7 repelling beads joined by 10 springs

Classical beads a to g move in three dimensions. Each of the springs ab, ad, af, bc, bf, cd, ce, cf, cg, de has the energy r²/2, and each of the 21 pairs of beads adds 1/r³, r being their distance. Springs can cross. Enclose the lowest energy E₀.

Bounds are rounded outwards (lower ones down, upper ones up), the best c down, and energies in other dimensions up. Unless stated otherwise, gaps come from the printed bounds.

For any w > 0, 1/r³ ≥ m(w) − wr²/2 with m = (5/2)(w/3)^(3/5), and equality at w = 3/r⁵. Giving each pair a weight w leaves Σ m(w) plus a quadratic form in the positions, with the matrix Ω = L − L(w), where L is the springs' graph Laplacian and L(w) that of the weights. So Ω ⪰ 0 proves E₀ ≥ Σ m(w).

Equal weights. The degrees are 3, 3, 5, 3, 2, 3, 1, and det(λ − L) = λ(λ − 4)(λ⁵ − 16λ⁴ + 93λ³ − 242λ² + 277λ − 112). Its lowest nonzero root, 0.9382, must cover the eigenvalue 7w of L(w), so w = 0.134 (rounded down) and E₀ ≥ 8.13.

Paths. There are 10, 10, 1 pairs at graph distances D = 1, 2, 3. Try w = c/D⁵. By Cauchy–Schwarz a pair's r² is at most D times the sum of r² along a shortest path, so it loads each spring there by c/D⁴, shared equally among such paths. The loads, divided by c, are
cg: 1 + 4/16 + 1/81 = 1.2623
ce: 1 + 3/16 = 1.1875
bc cf: 1 + (17/6)/16 + (1/3)/81 = 1.1812
ad cd: 1 + (7/3)/16 + (1/3)/81 = 1.1499
de: 1 + 1/16 = 1.0625
ab af: 1 + (5/6)/16 + (1/3)/81 = 1.0562
bf: 1
Loads up to 1 keep Ω ⪰ 0, so c ≈ 0.7922. The unrounded c gives m ≈ 1.1245, 0.1406, 0.0416 and E₀ ≥ 12.69. Testing Ω directly allows c = 0.8594, for 13.32.

Free weights. E is convex in the Gram matrix of the beads, so its minimum in 6 dimensions is easy to find, and its unrounded distances give the best w, here rounded down.
pairs | D | r | w | m | r in 3D
ab af | 1 | 1.281 | 0.868 | 1.18790 | 1.28
ad | 1 | 1.316 | 0.76 | 1.09687 | 1.32
bc cf | 1 | 1.335 | 0.706 | 1.04942 | 1.34
bf | 1 | 1.222 | 1.1 | 1.36931 | 1.22
cd | 1 | 1.332 | 0.716 | 1.05832 | 1.33
ce | 1 | 1.323 | 0.74 | 1.07946 | 1.32
cg | 1 | 1.345 | 0.682 | 1.02787 | 1.35
de | 1 | 1.246 | 0.999 | 1.29243 | 1.24
ac | 2 | 1.751 | 0.182 | 0.46528 | 1.75
ae | 2 | 2.430 | 0.0353 | 0.17391 | 2.44
bd df | 2 | 1.852 | 0.137 | 0.39237 | 1.85
be ef | 2 | 2.453 | 0.0337 | 0.16914 | 2.46
bg fg | 2 | 2.244 | 0.0527 | 0.22118 | 2.24
dg | 2 | 2.608 | 0.0248 | 0.14071 | 2.62
eg | 2 | 2.054 | 0.0821 | 0.28858 | 2.05
ag | 3 | 3.025 | 0.0118 | 0.09011 | 3.03
Ω has the diagonal 0.275, 0.103, 1.268, 0.226, 0.076, 0.103, 0.094, and exact elimination finds only the positive pivots 0.275, 0.04, 0.06, 0.003, 0.001, 0.0007. So E₀ ≥ 14.1228. Weights of 14 digits (<0.01 s) give 14.131686, and with the best of 150 descents in 3D,
14.131686 ≤ E₀ ≤ 14.131753.

Relative to the upper bound, the gap is 42% with equal weights, 10% with paths, 5.7% with the best c and 0.00047% with free weights. The relaxed optimum spans 4 dimensions (numerically), with Σx² = 5.95, 3.98, 0.747, 0.0407 along its principal axes. The trial has Σx² = 5.98, 4.01, 0.747. Of the gap, from unrounded values, 15.7% is the quadratic form Ω, and the tangents lose 84.3%, led by the rows of be (18.4%), eg (15.0%) and dg (12.9%). The best energies found in 1D (24.2398) and in 2D (15.0177) obey the same bound.